Weighted clusters for the spin-1/2 Heisenberg model on a bond-depleted checkerboard lattice, J = (0.4, 1)

Spins 1/2 sit on an infinite checkerboard lattice with 1/2 of its bonds removed. Its 2D cell has four sites (A1, A2, B1, B2), and B1(−1,−1) is B1 shifted by (−1,−1) cells. Each cell's six bonds form two symmetry classes:
class 1, J₁ = 0.4: A1–B1, A1–B1(−1,−1), A2–B2, A2–B2(1,−1) (making chains)
class 2, J₂ = 1: A1–A2, A1–A2(0,1) (making chains)
H = Σ J Sᵢ·Sⱼ counts each bond once, with ħ = 1. Bound the ground-state energy per site, e.

Bounds are rounded outwards (lower ones down, upper ones up). Unless stated otherwise, gaps and percentages come from the printed numbers.

Let c₁, c₂ be the means of ⟨S·S⟩ over each class. Then e = 0.4 c₁ + 0.5 c₂. Adding angular momenta shows c₁ + 2c₂ ≥ −5/4 on a three-arm star (A1, A2, B1, A2(0,1)) and 2c₁ + 2c₂ ≥ −3/2 on a four-arm star (A1, A2, B1, A2(0,1), B1(−1,−1)). Multiplying by 0.1 and 0.15 and summing gives e ≥ −0.3500.

Any state bounds e from above. These repeat a unit along the given cell vectors, perhaps with commuting or disjoint gates on top, so that interval arithmetic can evaluate them on the infinite lattice.
optimized unit | repeated by | e ≤
four unentangled spins | (1,0) (0,1) | −0.225 + 10⁻⁶
four spins with 6 commuting gates exp(−iθSᶻSᶻ), one a bond, in local axes | (1,0) (0,1) | −0.3017
one 16-site cluster | (1,0) (0,4) | −0.2911
one 16-site cluster joined by three 4-site gates | (2,−2) (1,1) | −0.3034

For Anderson's cluster bound, spread one cell's total couplings, 1.6 for c₁ and 2 for c₂, over the matching terms in a cluster, to make an operator W. Averaged over its symmetry copies, ⟨W⟩ = 4e in the ground state, so e ≥ λ/4 for its lowest eigenvalue λ. The weights can be tuned, and other terms added with weights that cancel over equivalent places, since neither changes that average. These are five of 46 clusters tried with tuned weights, each the best trade-off of bound and simplicity in its size range, except V, picked as a weaker contrast:
I, A1 with its four neighbours: A1, A2, A2(0,1), B1, B1(−1,−1)
II, a class-2 bond with its six neighbours: A1, A2, B2, B1(−1,−1), A1(0,−1), A2(0,1), B1, B2(1,−1)
III, A1 with its four neighbours and six further sites: A1, A2, A2(0,1), B1, B1(−1,−1), B2, B2(1,0), A1(0,1), A1(0,−1), B2(0,1), B2(1,−1)
IV, A1 with its four neighbours and eight further sites: A1, A2, A2(0,1), B1, B1(−1,−1), B2, B2(1,0), A1(0,1), A1(0,−1), B2(0,1), B2(1,−1), A1(1,1), A1(−1,−1)
V, B1 with its two neighbours and ten further sites: B1, A1, A1(1,1), A2(0,1), A2(1,1), A2, A2(1,2), B1(1,1), B1(−1,−1), B2(1,0), B2(1,1), A1(1,0), A1(0,1)

The table has certified lower bounds on e, with the number of free weights in brackets. The gap is from a row's best bound to the best trial state's energy, relative to that energy's magnitude, 0.3034.
cluster | sites | bonds by class | equal weights | tuned weights | added pair terms | added four-site terms | gap | seconds
I | 5 | 2+2 | −0.3393 | none free | none free | none free | 12% | <0.1
II | 8 | 4+3 | −0.3482 | −0.3390 (2) | −0.3389 (4) | −0.3389 (10) | 12% | 0.2
III | 11 | 6+4 | −0.3385 | −0.3275 (3) | −0.3234 (12) | −0.3233 (108) | 6.6% | 4
IV | 13 | 8+4 | −0.3586 | −0.3257 (4) | −0.3208 (14) | not run | 5.7% | 2
V | 13 | 6+6 | −0.3571 | −0.3351 (4) | −0.3305 (16) | not run | 8.9% | 2
On IV, tuned weights close 60% of the gap from −0.3586 and added pair terms 8.9%. The 11 sites of III beat the 13 of V by 0.0072.

Number the sites of IV from 1 to 13. Each row's terms share its weight evenly.
for | terms | equal weight | mean in a ground state of that W | tuned weight
c₁ | 1–4, 1–5 | 0.4 | −0.211 | 0.66
c₁ | 2–6, 3–7 | 0.4 | −0.246 | 0.43
c₁ | 2–11, 3–10 | 0.4 | −0.246 | 0.43
c₁ | 4–12, 5–13 | 0.4 | −0.676 | 0.08
c₂ | 1–2, 1–3 | 1 | −0.344 | 1.44
c₂ | 2–9, 3–8 | 1 | −0.539 | 0.56
Equal weights let c₁ be −0.676 on 4–12 but −0.211 on the equivalent 1–4. Tuning gives these two terms the weights 0.040 and 0.33, and both means become −0.326 in a mixture of the tuned W's lowest states. For total Sᶻ = 1/2, 3/2, 5/2, 7/2, 9/2, W's lowest levels are −1.3028, −1.3028, −1.3028, −1.2090, −1.0430, and no other sector goes below the least of them. With these rounded weights, interval Cholesky factorization proves W ≥ −1.3028, so e ≥ −0.3257.

That optimum still tells apart operators that the lattice makes equivalent. Added terms equalize the sets (a), (b) and (c) in turn, each the best of up to four tried, using five of the ten further free weights.
set | added terms | mean just before its turn | weight
(a) | S·S on 1–10, 1–11 | 0.201 | −0.312
(a) | S·S on 2–4, 3–5 | 0.223 | 0.124
(a) | S·S on 6–9, 7–8 | 0.248 | 0.188
(b) | S·S on 1–6, 1–7 | 0.197 | −0.311
(b) | S·S on 2–5, 3–4 | 0.224 | 0.124
(b) | S·S on 8–10, 9–11 | 0.242 | 0.187
(c) | S·S on 4–5 | 0.239 | −0.186
(c) | S·S on 6–11, 7–10 | 0.250 | 0.186
The six earlier weights are now 0.782, 0.365, 0.363, 0.09, 1.483, 0.517. With this rounding, W ≥ −1.2847, so e ≥ −0.3212, a gain of 0.0045. With unrounded weights, the three steps bring 59%, 34% and 7% of the gain. The table's −0.3208 comes from a separate certificate, with all 14 free weights tuned to seven decimals.

The best lower bound is the table's entry for IV with added pair terms, whose certificate isn't printed. So −0.3208 ≤ e ≤ −0.3034, which is 0.0784 to 0.0958 below the unentangled state's −0.225. Quantum Monte Carlo on 1024 sites at temperature 1/40 gives an uncertified −0.3113 ± 0.0001, 55% of the way from the lower bound to the upper.
uncertified mean | optimum of cluster IV | best trial state | difference × coefficient in e
c₁ | −0.3276 | −0.2782 | 0.0198
c₂ | −0.3794 | −0.3844 | −0.0025
The last column adds up to 0.0173, which differs from cluster IV's gap of 0.0174 owing to rounding.

Retuning cluster IV, without added terms, at other values of J₁ gives these bounds, beside its uncertified means:
J₁ | e ≥ | c₁ | c₂
−0.2 | −0.2622 | 0.19 | −0.45
0 | −0.2336 | −0.01 | −0.47
0.2 | −0.2679 | −0.24 | −0.44
0.6 | −0.3964 | −0.38 | −0.34
0.8 | −0.4749 | −0.41 | −0.30
1.2 | −0.6446 | −0.44 | −0.24
Used as a trial state at another J₁, the original ground state has energy e + (c₁)(J₁ − 0.4), which can't be below that row's bound. Since e ≤ −0.3034, J₁ = 1.2 gives c₁ ≥ (−0.6446 + 0.3034)/0.8 ≥ −0.427 and J₁ = 0.2 gives c₁ ≤ (−0.2679 + 0.3034)/(−0.2) ≤ −0.177.